A particle in a polyiamond of 45 triangles

·· ·· ·· ▲A ·· ▲B ▼C ▲D ▼E ▲F ··
·· ·· ▲G ▼H ▲I ▼J ▲K ▼L ▲M ▼N ▲O
·· ·· ·· ▲P ▼Q ▲R ▼S ▲T ▼U ▲V ··
▲W ·· ▲X ▼Y ▲Z ▼a ▲b ▼c ▲d ▼e ··
▼f ▲g ▼h ▲i ▼j ▲k ▼l ▲m ▼n ▲o ··
▲p ▼q ·· ▼r ▲s ·· ·· ·· ·· ·· ··

These equilateral triangles of side 1 are joined along their common edges. Bound the lowest eigenvalue λ₁ of the continuum −∇² with hard walls. Then enclose the next levels.

Bounds are rounded outwards (lower ones down, upper ones up), and the tabulated levels μ are rounded down. Gaps and ratios come from the printed bounds.

The area is 45√3/4, so Faber–Krahn gives λ₁ ≥ 0.9324. Along the three lattice directions, chord lengths ℓ are at most (6, 5, 5) in I, J and K; (5, 5, 5) in l; (6, 5, 4) in L, Q, R, S and a. Each chord costs at least π²/ℓ², |∇ψ|² is 2/3 of the three squared derivatives' sum, and no triangle, listed or not, has a smaller Σ1/ℓ² than the first, so λ₁ ≥ (2π²/3)(1/36 + 1/25 + 1/25) ≥ 0.7091.

Crouzeix–Raviart functions are linear on each triangle and match only at edge midpoints. Their lowest level μ obeys μu = 16u − 4s, where s sums u over the other edges of an edge's two triangles. By Collatz–Wielandt, the largest s/u for any positive u on the 54 inner edges bounds μ from below:

edge | u | s | s/u ≤
AH | 16 | 16 + 41 = 57 | 3.563
BC | 18 | 40 + 25 = 65 | 3.612
BJ | 40 | 18 + 58 + 71 = 147 | 3.675
CD | 25 | 18 + 24 + 50 = 92 | 3.680
DE | 24 | 25 + 50 + 12 = 87 | 3.625
DL | 50 | 25 + 24 + 74 + 62 = 185 | 3.700
EF | 12 | 24 + 20 = 44 | 3.667
FN | 20 | 12 + 44 + 18 = 74 | 3.700
GH | 16 | 16 + 41 = 57 | 3.563
HI | 41 | 16 + 16 + 58 + 62 = 152 | 3.708
IJ | 58 | 40 + 41 + 62 + 71 = 214 | 3.690
IQ | 62 | 41 + 58 + 49 + 81 = 229 | 3.694
JK | 71 | 40 + 58 + 74 + 91 = 263 | 3.705
KL | 74 | 50 + 71 + 91 + 62 = 274 | 3.703
KS | 91 | 71 + 74 + 97 + 95 = 337 | 3.704
LM | 62 | 50 + 74 + 44 + 61 = 229 | 3.694
MN | 44 | 20 + 62 + 61 + 18 = 161 | 3.660
MU | 61 | 62 + 44 + 77 + 43 = 226 | 3.705
NO | 18 | 20 + 44 = 64 | 3.556
PQ | 49 | 62 + 36 + 81 = 179 | 3.654
PY | 36 | 49 + 30 + 54 = 133 | 3.695
QR | 81 | 62 + 49 + 97 + 92 = 300 | 3.704
RS | 97 | 91 + 81 + 92 + 95 = 359 | 3.702
Ra | 92 | 81 + 97 + 78 + 85 = 341 | 3.707
ST | 95 | 91 + 97 + 77 + 86 = 351 | 3.695
TU | 77 | 61 + 95 + 86 + 43 = 285 | 3.702
Tc | 86 | 95 + 77 + 81 + 65 = 318 | 3.698
UV | 43 | 61 + 77 + 21 = 159 | 3.698
Ve | 21 | 43 + 34 = 77 | 3.667
Wf | 2 | 7 | 3.500
XY | 30 | 36 + 19 + 54 = 109 | 3.634
Xh | 19 | 30 + 16 + 24 = 70 | 3.685
YZ | 54 | 36 + 30 + 78 + 55 = 199 | 3.686
Za | 78 | 92 + 54 + 55 + 85 = 286 | 3.667
Zj | 55 | 54 + 78 + 36 + 35 = 203 | 3.691
ab | 85 | 92 + 78 + 81 + 64 = 315 | 3.706
bc | 81 | 86 + 85 + 64 + 65 = 300 | 3.704
bl | 64 | 85 + 81 + 36 + 34 = 236 | 3.688
cd | 65 | 86 + 81 + 34 + 38 = 239 | 3.677
de | 34 | 21 + 65 + 38 = 124 | 3.648
dn | 38 | 65 + 34 + 24 + 17 = 140 | 3.685
fg | 7 | 2 + 16 + 7 = 25 | 3.572
gh | 16 | 19 + 7 + 7 + 24 = 57 | 3.563
gq | 7 | 7 + 16 + 2 = 25 | 3.572
hi | 24 | 19 + 16 + 36 + 18 = 89 | 3.709
ij | 36 | 55 + 24 + 18 + 35 = 132 | 3.667
ir | 18 | 24 + 36 + 5 = 65 | 3.612
jk | 35 | 55 + 36 + 36 = 127 | 3.629
kl | 36 | 64 + 35 + 34 = 133 | 3.695
lm | 34 | 64 + 36 + 24 = 124 | 3.648
mn | 24 | 38 + 34 + 17 = 89 | 3.709
no | 17 | 38 + 24 = 62 | 3.648
pq | 2 | 7 | 3.500
rs | 5 | 18 | 3.600

So μ ≥ 16 − 4×89/24 = 7/6, from hi and mn. Liu's bound 1/λ₁ ≤ 1/μ + (0.1893h)² allows for what such functions miss on triangles of side h. With h = 1 it gives λ₁ ≥ 1.119. From above, take a continuous piecewise linear ψ with these values on the lattice with h = 1/2, where dots lie on the wall:

                 ·       ·   ·   ·   ·   ·
               ·   ·   ·   4   5   4   3   ·
             ·   1   ·   6   9   9   7   3   ·
           ·   1   4   9  13  14  11   6   2   ·
         ·   ·   ·   9  15  18  16  10   ·   ·   ·
               ·   8  15  19  19  15   8   ·
     ·       ·   7  14  19  20  18  12   5   ·
   ·   ·   ·   5  11  15  18  17  13   7   ·
 ·   0   ·   3   7  11  13  13  11   7   ·
   ·   0   1   3   5   7   7   7   5   2   ·
     ·   0   ·   2   ·   ·   ·   ·   ·   ·   ·
   ·   0   ·   ·   0   ·
 ·   ·   ·       ·   ·   ·

With Σψ² = 6836 and Σψψ′ = 18708 over neighbouring pairs, λ₁ ≤ 32(20508 − 18708)/(20508 + 18708) ≤ 1.469. On finer meshes, the same two methods give:

h | edges | μ | lower | upper | gap/upper | time
1/2 | 243 | 1.317 | 1.301 | 1.458 | 11% | 20 ms
1/4 | 1026 | 1.3519 | 1.347 | 1.407 | 4.3% | 40 ms
1/8 | 4212 | 1.3662 | 1.365 | 1.389 | 1.7% | 0.1 s
1/16 | 17064 | 1.3722 | 1.3719 | 1.3812 | 0.67% | 2.4 s (also bounding λ₂ to λ₉)

The finest mesh also proves λ₂ ≥ ρ = 2.85. For a normalized trial state u of energy Λ < ρ and a field σ with div σ = −Λu, let η² = ∫|σ − ∇u|². Lehmann–Goerisch gives 1/λ₁ ≤ 1/Λ + ρη²/(Λ²(ρ − Λ)).

degree | triangles | η² | lower | upper Λ | gap/upper | time
2 | 180 | 0.0172 | 1.355 | 1.3886 | 2.4% | 20 ms
4 | 180 | 0.0045 | 1.3706 | 1.37931 | 0.63% | 40 ms
2 | 356, graded | 0.00231 | 1.3740 | 1.378551 | 0.33% | 40 ms
4 | 532, graded | 2.1×10⁻⁵ | 1.376511 | 1.3765524 | 0.0030% | 0.2 s

With λ₆ ≥ 6.64 and five trial states of degree 4, the matrix form of the same bound gives:

level | Liu, h = 1/16 | lower | upper | upper over λ₁'s
2 | 2.859 | 2.86900 | 2.86916 | 2.08
3 | 3.750 | 3.76311 | 3.76336 | 2.73
4 | 4.708 | 4.73646 | 4.73736 | 3.44
5 | 6.097 | 6.1145 | 6.1160 | 4.44